14 spin-polarized electrons on Haldane's sphere at 2l = 37 with V₁ repulsion

N = 14 spin-polarized electrons share the 38 orbitals of one Landau level on a sphere, a finite shell with l = 37/2. That is the value 2l = (5/2) N + 2 of the conjugate Read–Rezayi ν = 2/5 state. With n_m the number of pairs of angular momentum 2l − m (m odd), and Haldane's pseudopotentials V_m as coefficients,
H = n₁.
Bound the ground-state energy E.

Bounds are rounded outwards (lower ones down, upper ones up). Gaps come from the printed numbers.

The 19 numbers n_m ≥ 0 sum to 91. Spread evenly over the pair states they give 9.45, the mean energy of all 9.7×10⁹ states. The occupations 10000001111100000000001111110000000110 of the L_z orbitals give E ≤ 4.11. An unrestricted determinant (0.4 s) gives E ≤ 2.87. Gaps to the best upper bound are given as shares of the 6.58 gained below that mean.

Minimizing ⟨H⟩ over mean n_m, under conditions that every state obeys, bounds E from below. The rank-k density multipole has the square G_k = 14 + 2 Σ R_k(m) n_m ≥ 0, where the 6j symbol in R_k(m) = 38(−1)^m{37/2 37/2 37−m; 37/2 37/2 k} makes it a polynomial in x = (37 − m)(38 − m)/721.5 − 1: R₁ = x, R₂ = (1443 x² + 2 x − 481)/960.
The G_k with k ≤ 28 leave the bound at the trivial 0. So does the full linear program, which leaves a gap of 44%.

For cubic O, O†O + OO† has no three-body part, so it constrains the n_m too. Its positivity for O = a†a†a† (T1: 51 blocks up to 6×6, 0.2 s) leaves the bound as it is. Adding O = a†a†a (T2: 55 blocks up to 19×19, 0.4 s) leaves the bound as it is. In all, 0.00 ≤ E ≤ 2.87. The lower bound doesn't even rule out a zero-energy state.

The mean n_m for m ≤ 19 at each optimum, and the structure factor from all the unrounded n_m (uncertified):
m | x | spread evenly | linear program | best trial
1 | 0.85 | 9.45 | 0 | 2.86
3 | 0.65 | 8.93 | 24.42 | 11.30
5 | 0.46 | 8.41 | 0.08 | 12.24
7 | 0.29 | 7.90 | 5.64 | 7.18
9 | 0.13 | 7.38 | 9.49 | 4.90
11 | −0.03 | 6.86 | 7.78 | 6.03
13 | −0.17 | 6.34 | 0 | 7.83
15 | −0.30 | 5.83 | 9.15 | 7.96
17 | −0.42 | 5.31 | 10.42 | 6.45
19 | −0.53 | 4.79 | 0.56 | 4.69
G_k/14 for k = 1, …, 12, linear program: 0, 0.53, 0.33, 0, 0, 1.03, 1.48, 1.89, 2.45, 1.42, 0, 0.
Best trial: 0.05, 0.16, 0.28, 0.42, 0.55, 1.30, 1.65, 0.82, 0.86, 0.86, 0.84, 0.78.

Adding ⟨H⟩ ≤ 2.87 and extremizing each quantity proves that every ground state has 6.44 ≤ ⟨n₃⟩ ≤ 20.13, 2.05 ≤ ⟨G₇⟩ ≤ 42.61 and G₁ ≤ 16.7. As L(L + 1) = 360.75 G₁, its angular momentum is L ≤ 77, out of a possible 168.